Bottom of the lowest band, from local energies, in a tetragonal lattice with space group P4/nmm

A particle in the infinite continuum has H = −∇² + V, where

V = −0.4 C₁ − 0.2 C₂
C₁ = cos z
C₂ = sin x sin 2z + sin y sin 2z

The coordinates are the phases bᵢ·r of the cell's reciprocal basis, so ∇² = ∂x² + ∂y² + 0.75∂z², with energies in units of ħ²b₁²/2m. Reciprocal vectors G = (h, j, l) have integer entries, and |G|² = h² + j² + 0.75l². Bound the least energy E₀, which is measured from V's mean.

Bounds are rounded outwards (lower ones down, upper ones up). Percentages come from the printed numbers.

Term by term V ≥ −(0.4×1 + 0.2×2) = −0.8, and subdividing the cell proves V ≥ v = −0.705. To improve on E₀ ≥ −0.705, write H = (∇ + ∇S)†·(∇ + ∇S) + ε, with S real and periodic. Here ε = V + ∇²S − |∇S|² is the local energy of exp(−S). The first term is nonnegative and annihilates exp(−S), so min ε ≤ E₀ ≤ max ε (Barta).

Build S from C₁ and C₂. Each symmetrized wave C below has −∇²C = tC, so its coefficient in ∇Cᵢ·∇Cⱼ is that in CᵢCⱼ times (tᵢ + tⱼ − t)/2.

wave | t | size at most
C₁ | 0.75 | 1
C₂ | 4 | 2
C₃ = sin x sin z + sin y sin z | 1.75 | 2
C₄ = sin x sin y | 2 | 1
C₅ = cos 2z | 3 | 1
C₆ = cos 2x + cos 2y | 4 | 2
C₇ = sin x sin 3z + sin y sin 3z | 7.75 | 2
C₈ = cos 4z | 12 | 1
C₉ = sin x sin y cos 4z | 14 | 1
C₁₀ = cos 2x cos 4z + cos 2y cos 4z | 16 | 2

C₁² = 1/2 + (1/2) C₅, so |∇C₁|² = 3/8 − (3/8) C₅
C₁C₂ = (1/2) C₃ + (1/2) C₇, so ∇C₁·∇C₂ = (3/4) C₃ − (3/4) C₇
C₂² = 1/2 + C₄ − (1/4) C₆ − (1/2) C₈ − C₉ + (1/4) C₁₀, so |∇C₂|² = 2 + 3 C₄ − (1/2) C₆ + C₈ + 3 C₉ − C₁₀

For S = s₁C₁ + s₂C₂, ε has mean −0.375 s₁² − 2 s₂², and its terms include C₁ times −0.4 − 0.75 s₁ and C₂ times −0.2 − 4 s₂.

The coefficients −8/15 and −0.05 would make ∇²S cancel V. Tuned for a term-by-term estimate, S = −0.3 C₁ − 0.05 C₂ gives
ε = −0.03875 − 0.175 C₁ − 0.0225 C₃ − 0.0075 C₄ + 0.03375 C₅ + 0.00125 C₆ + 0.0225 C₇ − 0.0025 C₈ − 0.0075 C₉ + 0.0025 C₁₀.
The waves add up to at most 0.3238 in size, so E₀ ≥ −0.363.

Tuned for the true minimum, S = −0.3 C₁ − 0.048 C₂ gives
ε = −0.038358 − 0.175 C₁ − 0.008 C₂ − 0.0216 C₃ − 0.006912 C₄ + 0.03375 C₅ + 0.001152 C₆ + 0.0216 C₇ − 0.002304 C₈ − 0.006912 C₉ + 0.002304 C₁₀.
At (π/2, π/2, 0), ε ≈ −0.203, and subdivision proves −0.210 ≤ ε ≤ 0.18 everywhere.

Since min ε is concave in S, it can be maximized numerically, and then proved by subdivision. The listed waves join S in order of their terms' sizes in the last ε above. The shortfall is measured from the upper end of −0.1014228 ≤ E₀ ≤ −0.1014227, which Ritz's method and a Schur complement give in 702 fully symmetric functions (the ground state is positive, so it has that symmetry).

waves in S | rounded coefficients of C₁, C₂ | E₀ ≥ | relative shortfall | time
C₁ and C₂ | −0.29, −0.047 | −0.209 | 106% | 57 ms
+ C₃, C₇ | −0.38, −0.045 | −0.146 | 44% | 0.2 s
+ C₄, C₅, C₉ | −0.46, −0.042 | −0.123 | 21% | 0.3 s
+ C₆, C₈, C₁₀ | −0.47, −0.046 | −0.1112 | 9.6% | 0.5 s
+ 10 more from the previous row's ε | −0.50, −0.047 | −0.10198 | 0.55% | 0.8 s
+ 20 more from the previous row's ε | −0.50, −0.047 | −0.101460 | 0.037% | 1.6 s

The dual of the first row minimizes the energy over densities subject only to the uncertainty relation ⟨−∇²⟩ ≥ (9/64) ⟨C₁⟩²/⟨3/8 − (3/8) C₅⟩ and those for other mixtures of C₁ and C₂. These means are uncertified:

mean of | relaxed density | ground state
C₁ | 0.55 | 0.44
C₂ | 0.47 | 0.05
−∇² | 0.11 | 0.085

Second-order perturbation theory gives −0.4²×(1/2)/0.75 − 0.2²×(1/2)/4 ≈ −0.1117, which is provably too low, by about 10% of |E₀|.